Is there a bond in the 7iδ state of LiH³⁺?

An electron in ℝ³ has H = −½Δ − 3/r_A − 1/r_B in atomic units, with A and B fixed R apart. In ξ = (r_A+r_B)/R and η = (r_B−r_A)/R, the level that becomes 7i in the united atom, 7iδ, has axial angular momentum m = 2, no node in ξ and 4 nodes in η. With its energy E(R), does W = E + 3/R have a well, or dip under its limit at infinite R?

Bounds are rounded outwards (lower ones down, upper ones up), with the well's depth rounded down and distances after "good to" up. The percentage comes from the printed numbers.

3dδ, 4fδ, 5gδ, 6hδ and 7iδ never cross, so at large R they end at −1/2 (n = 3 on A), −9/32 (n = 4 on A), −9/50 (n = 5 on A), −1/8 (n = 6 on A) and −9/98 (n = 7 on A), 7iδ with parabolic numbers n₁ = 0, n₂ = 4. There W ≈ −9/98 + 2/R − 14/R² − 392/(3R³) (uncertified), which repels at long range through the charges 1 and 2 of the fragments.

With E = −2p²/R², 2r_Ar_B(H−E) is the sum of X = −∂(ξ²−1)∂ + 4/(ξ²−1) + p²(ξ²−1) − 4Rξ on ξ > 1 and Y = −∂(1−η²)∂ + 4/(1−η²) + p²(1−η²) − 2Rη on |η| < 1. X's lowest eigenvalue α and Y's fifth β grow with p and cancel at the level, so 7iδ lies above a trial energy exactly when α + β > 0 there. On Laguerre and Legendre series, X and Y are diagonal plus a sum of squares. Dropping the squares beyond a cut gives exact floors under α and β, and zeroing the coefficients beyond it gives ceilings.
An uncertified scan of the curve suggests three distances, and their energies the trial value W = −0.0576, where p² = 1.5R + 0.0288R²:
R = 30, p² ≈ 70.920: α ≥ −90.6 and β ≥ 91.5, so α + β ≥ 0.9.
R = 35, p² ≈ 87.780: α ≤ −105.99 and β ≤ 105.97, so α + β ≤ −0.02.
R = 40, p² ≈ 106.08: α ≥ −121.35 and β ≥ 121.43, so α + β ≥ 0.08.
So W is under −0.0576 at 35 but above it at 30 and 40, and has a minimum between. Shorter cuts at N Laguerre and L Legendre terms show how many that takes:
N | L | W(30) ≥ | W(35) ≤ | W(40) ≥ | well? | time
2 | 8 | −0.13928 | −0.05270 | −0.24735 | undecided | 5 ms
2 | 10 | −0.06229 | −0.05625 | −0.12328 | undecided | 5 ms
2 | 12 | −0.06066 | −0.05715 | −0.06357 | undecided | 5 ms
3 | 14 | −0.05585 | −0.05762 | −0.05810 | undecided | 6 ms
3 | 16 | −0.05582 | −0.05763 | −0.05756 | yes | 6 ms
4 | 18 | −0.05575 | −0.05764 | −0.05749 | yes | 7 ms

Closer triples narrow it. W(36) is at least 4.4×10⁻⁵ under W(35) and 8.2×10⁻⁶ under W(37). W(36.4) is at least 3.4×10⁻⁸ under W(36.2) and 1.7×10⁻⁶ under W(36.6). W(36.3) is at least 1.2×10⁻⁸ under W(36.28) and 6.4×10⁻⁹ under W(36.32). So a minimum lies within 0.02 of 36.3, where W ≤ −0.057687.

Here are more enclosures along 7iδ. The kinetic energy T, and W's slope, which the virial theorem gives as −(W+T)/R from unrounded values, are uncertified.
R | E | W + 9/98 | T | slope
22 | [−0.1725, −0.1724] | [0.0557, 0.0559] | 0.139 | −0.0047
29 | [−0.15822, −0.15821] | [0.03706, 0.03708] | 0.0875 | −0.0011
36 | [−0.14102, −0.14101] | [0.03415, 0.03417] | 0.0582 | −1.5×10⁻⁵
43.3 | [−0.12660, −0.12659] | [0.03452, 0.03454] | 0.0573 | 8×10⁻⁷
58 | [−0.11413, −0.11412] | [0.02943, 0.02945] | 0.0853 | −0.00040
91 | [−0.1048, −0.1047] | [0.0200, 0.0202] | 0.0897 | −0.00020

To cover the gaps between these points, note that the product RE falls as R grows, with slope −T. So a floor under E at R keeps W ≥ −0.058 inwards as far as (RE + 3)/(−0.058):
E(43.3) ≥ −0.1266 gives RW ≥ −2.48178, good to 42.79.
E(42.79) ≥ −0.12743 gives RW ≥ −2.4527297, good to 42.29.
E(42.29) ≥ −0.12828 gives RW ≥ −2.4249612, good to 41.81.
E(41.81) ≥ −0.12912 gives RW ≥ −2.3985072, good to 41.36.
E(41.36) ≥ −0.12992 gives RW ≥ −2.3734912, good to 40.93.
E(40.93) ≥ −0.13072 gives RW ≥ −2.3503696, good to 40.53.
E(40.53) ≥ −0.13147 gives RW ≥ −2.3284791, good to 40.15.
E(40.15) ≥ −0.1322 gives RW ≥ −2.30783, good to 39.8.
E(39.8) ≥ −0.13289 gives RW ≥ −2.289022, good to 39.47.
E(39.47) ≥ −0.13354 gives RW ≥ −2.2708238, good to 39.16.
In all, 48 steps reach 0, the shortest 0.19 long at R = 36.8. W ≥ −0.05775 takes 124 steps (0.8 s). W ≥ −0.057697 takes 344 steps (2.3 s).

So the least W for R ≤ 43.3 is in [−0.057697, −0.057687], a gap of 2.6% of the depth 0.000378 that comes next. Leaving the well outwards costs at least 0.000378 hartree, as W(43.3) ≥ −0.057309. Its bottom is at least 0.034 above −9/98, so this well is only metastable.